Free energy of the ternary alloy on the square lattice

The infinite square lattice has a site at each integer (x,y). Bonds join sites that differ by (1,0) or (0,1). Each site holds an atom a, b or c, at equal chemical potentials. aᵢ is 1 if site i holds a, [ab]ᵢⱼ is 1 if the two sites hold one a and one b, both are otherwise 0, and so on. The Boltzmann weight has a factor 2^([ab]ᵢⱼ) · (3/4)^([ac]ᵢⱼ) · (3/2)^([bc]ᵢⱼ) for each bond. Z sums these weights on a box of N sites with free boundaries. Bound p = lim (ln Z)/N, which is −βf per site.

Bounds are rounded outwards (lower ones down, upper ones up). Gaps and percentages come from the printed numbers.

Label sublattices by x + y mod 2, and give the states a, b, c independent probabilities (2/21, 6/7, 1/21) on sublattice 0; (2/3, 2/21, 5/21) on sublattice 1. By Gibbs–Bogoliubov, p is at least any state's entropy plus its mean log weight, here 0.6685 + 1.1610 ln 2 + (16/147) ln(3/4) + 0.4172 ln(3/2), so p ≥ 1.6110.

Order the sites by y, then x, and write the weight as a product of one factor W per site, which depends on that site and on a few earlier ones, its shield. Summing over the last site turns its W into a number R(shield), and so on backwards, so each site multiplies Z by between min R and max R. Moving a positive factor from some sites in one W to their translates in another leaves p unchanged, and can make R more even. Site 0 is the origin, and its shield is the first k of 1, 2, … = (−1,0), (0,−1), (1,−1), (2,−1), (3,−1), (−2,0), (4,−1), (−3,0).

With nothing moved, only the sites that interact with site 0 matter.
W = 2^([ab]₀₁ + [ab]₀₂) · (3/4)^([ac]₀₁ + [ac]₀₂) · (3/2)^([bc]₀₁ + [bc]₀₂), so R(aa) = 1 + 4 + 9/16 = 89/16, R(ab) = R(ba) = 2×2 + 9/8 = 41/8, R(bb) = 4 + 1 + 9/4 = 29/4, R(cc) = 9/16 + 9/4 + 1 = 61/16, and otherwise R = 9/2.
Hence 61/16 ≤ e^p ≤ 29/4, and 1.338 ≤ p ≤ 1.982.

At k = 2, move factors from 1 to 0 and 2 to 0.
W = 2^([ab]₀₁ + [ab]₀₂) · (3/4)^([ac]₀₁ + [ac]₀₂ − 2b₀ + b₁ + b₂) · (3/2)^([bc]₀₁ + [bc]₀₂) · (5/4)^(2a₀ − a₁ − a₂), so R(aa) = 1 + 1024/225 + 9/25 = 266/45, R(ab) = R(ba) = 15/8 + 32/15 + 27/40 = 281/60, R(ac) = R(ca) = 15/16 + 64/15 + 3/5 = 1393/240, R(bb) = 225/64 + 1 + 81/64 = 185/32, R(bc) = R(cb) = 225/128 + 2 + 9/8 = 625/128, R(cc) = 225/256 + 4 + 1 = 1505/256.
Hence 281/60 ≤ e^p ≤ 266/45, and 1.544 ≤ p ≤ 1.777.

Next, arbitrary moved factors are optimized for each side separately, the lower one by a local search. The upper bound is then the Markov entropy decomposition, which replaces the entropy per site by that of a site given its shield. Gaps are relative to Δ = p − 1.4590, the gain over uniformly random states, which is 0.219 at the midpoint of the best bounds.
k | shield states | p ≥ | p ≤ | gap/Δ | time
2 | 9 | 1.573 | 1.766 | 88% | 0.05 s
3 | 27 | 1.639 | 1.708 | 32% | 0.05 s
4 | 81 | 1.663 | 1.692 | 13% | 0.07 s
5 | 243 | 1.668 | 1.690 | 10% | 0.1 s
6 | 729 | 1.672 | 1.684 | 5.5% | 0.3 s
7 | 2,187 | 1.6741 | 1.6828 | 4.0% | 2 s
8 | 6,561 | 1.6759 | 1.6809 | 2.3% | 16 s

Adding (1,−1) at k = 3 divides the gap by 2.8, while adding (3,−1) at k = 5 removes 24% of it. The table's lower bounds first beat the product state's at k = 3. The Bethe approximation, 1.6652, lies 4.9% of Δ below the best lower bound. At k = 5, the upper bound is 1.982 with nothing moved, 1.766 with one-site factors, 1.692 with pairs and 1.690 with triples, as with all factors.

The local distribution that attains the k = 8 upper bound has, uncertified, ⟨[ab]ᵢⱼ⟩ = 0.514, ⟨[ac]ᵢⱼ⟩ = 0.068 and ⟨[bc]ᵢⱼ⟩ = 0.196, against 0.580, 0.054 and 0.209 in the product state. With the weight (3/2)^([bc]ᵢⱼ) changed to w^([bc]ᵢⱼ), the bounds on p are these.
w | product state ≥ | k = 5 ≥ | k = 5 ≤
8/7 | 1.531 | 1.592 | 1.613
5/4 | 1.551 | 1.611 | 1.633
4/3 | 1.569 | 1.629 | 1.650
3/2 | 1.611 | 1.668 | 1.690
5/3 | 1.662 | 1.713 | 1.738
2 | 1.790 | 1.819 | 1.855
3 | 2.303 | 2.212 | 2.322